Is there a bond in the 3dσ state of an electron and the charges 1.5 and 1?

An electron in ℝ³ has H = −½Δ − 1.5/r_A − 1/r_B in atomic units, with A and B fixed R apart. In ξ = (r_A+r_B)/R and η = (r_B−r_A)/R, the level that becomes 3d in the united atom, 3dσ, has axial angular momentum m = 0, no node in ξ and 2 nodes in η. With its energy E(R), does W = E + 1.5/R have a well, or dip under its limit at infinite R?

Bounds are rounded outwards (lower ones down, upper ones up), with the well's depth rounded down and distances after "good to" up. The percentage comes from the printed numbers.

1sσ, 2pσ and 3dσ never cross, so at large R they end at −9/8 (n = 1 on A), −1/2 (n = 1 on B) and −9/32 (n = 2 on A), 3dσ with parabolic numbers n₁ = 0, n₂ = 1. There W ≈ −9/32 + 1/(2R) − 2/R² − 8/(3R³) (uncertified), which repels at long range through the charges 1 and 0.5 of the fragments.

With E = −2p²/R², 2r_Ar_B(H−E) is the sum of X = −∂(ξ²−1)∂ + p²(ξ²−1) − 2.5Rξ on ξ > 1 and Y = −∂(1−η²)∂ + p²(1−η²) − 0.5Rη on |η| < 1. X's lowest eigenvalue α and Y's third β grow with p and cancel at the level, so 3dσ lies above a trial energy exactly when α + β > 0 there. On Laguerre and Legendre series, X and Y are diagonal plus a sum of squares. Dropping the squares beyond a cut gives exact floors under α and β, and zeroing the coefficients beyond it gives ceilings.
An uncertified scan of the curve suggests three distances, and their energies the trial value W = −0.2586, where p² = 0.75R + 0.1293R²:
R = 8, p² ≈ 14.275: α ≥ −14.285 and β ≥ 14.289, so α + β ≥ 0.004.
R = 10, p² ≈ 20.430: α ≤ −17.912 and β ≤ 17.908, so α + β ≤ −0.004.
R = 12, p² ≈ 27.619: α ≥ −21.53 and β ≥ 21.58, so α + β ≥ 0.05.
So W is under −0.2586 at 10 but above it at 8 and 12, and has a minimum between. Shorter cuts at N Laguerre and L Legendre terms show how many that takes:
N | L | W(8) ≥ | W(10) ≤ | W(12) ≥ | well? | time
2 | 4 | −0.32298 | −0.21979 | −0.85541 | undecided | 4 ms
2 | 6 | −0.27276 | −0.25529 | −0.31197 | undecided | 4 ms
2 | 8 | −0.25876 | −0.25863 | −0.26029 | undecided | 4 ms
2 | 10 | −0.25861 | −0.25869 | −0.25763 | yes | 4 ms
3 | 12 | −0.25845 | −0.25870 | −0.25749 | yes | 5 ms

Closer triples narrow it. W(8.8) is at least 6.3×10⁻⁵ under W(8.6) and 1.5×10⁻⁵ under W(9). W(8.86) is at least 1.6×10⁻⁷ under W(8.84) and 5.5×10⁻⁷ under W(8.88). W(8.854) is at least 5.1×10⁻⁹ under W(8.852) and 2.0×10⁻⁹ under W(8.856). So a minimum lies within 0.002 of 8.854, where W ≤ −0.25941.

Here are more enclosures along 3dσ. The kinetic energy T, and W's slope, which the virial theorem gives as −(W+T)/R from unrounded values, are uncertified.
R | E | W + 9/32 | T | slope
5.3 | [−0.4916, −0.4915] | [0.0726, 0.0728] | 0.468 | −0.049
7.1 | [−0.4648, −0.4647] | [0.0277, 0.0279] | 0.319 | −0.0092
8.8 | [−0.4299, −0.4298] | [0.0218, 0.0220] | 0.260 | −0.00010
11 | [−0.3943, −0.3942] | [0.0233, 0.0235] | 0.251 | 0.00065
12.4 | [−0.3785, −0.3784] | [0.0237, 0.0239] | 0.257 | 1×10⁻⁵
14 | [−0.3650, −0.3649] | [0.0233, 0.0235] | 0.264 | −0.00046
22 | [−0.3313, −0.3312] | [0.0181, 0.0183] | 0.276 | −0.00060

To cover the gaps between these points, note that the product RE falls as R grows, with slope −T. So a floor under E at R keeps W ≥ −0.261 inwards as far as (RE + 1.5)/(−0.261):
E(12.4) ≥ −0.3785 gives RW ≥ −3.1934, good to 12.24.
E(12.24) ≥ −0.38 gives RW ≥ −3.1512, good to 12.08.
E(12.08) ≥ −0.3817 gives RW ≥ −3.110936, good to 11.92.
E(11.92) ≥ −0.3834 gives RW ≥ −3.070128, good to 11.77.
E(11.77) ≥ −0.385 gives RW ≥ −3.03145, good to 11.62.
E(11.62) ≥ −0.3867 gives RW ≥ −2.993454, good to 11.47.
E(11.47) ≥ −0.3885 gives RW ≥ −2.956095, good to 11.33.
E(11.33) ≥ −0.3902 gives RW ≥ −2.920966, good to 11.2.
E(11.2) ≥ −0.3918 gives RW ≥ −2.88816, good to 11.07.
E(11.07) ≥ −0.3934 gives RW ≥ −2.854938, good to 10.94.
In all, 68 steps reach 0, the shortest 0.050 long at R = 8.79. W ≥ −0.2597 takes 183 steps (0.6 s). W ≥ −0.25946 takes 458 steps (1.6 s).

So the least W for R ≤ 12.4 is in [−0.25946, −0.25941], a gap of 2.6% of the depth 0.00196 that comes next. Leaving the well outwards costs at least 0.00196 hartree, as W(12.4) ≥ −0.25745. Its bottom is at least 0.021 above −9/32, so this well is only metastable.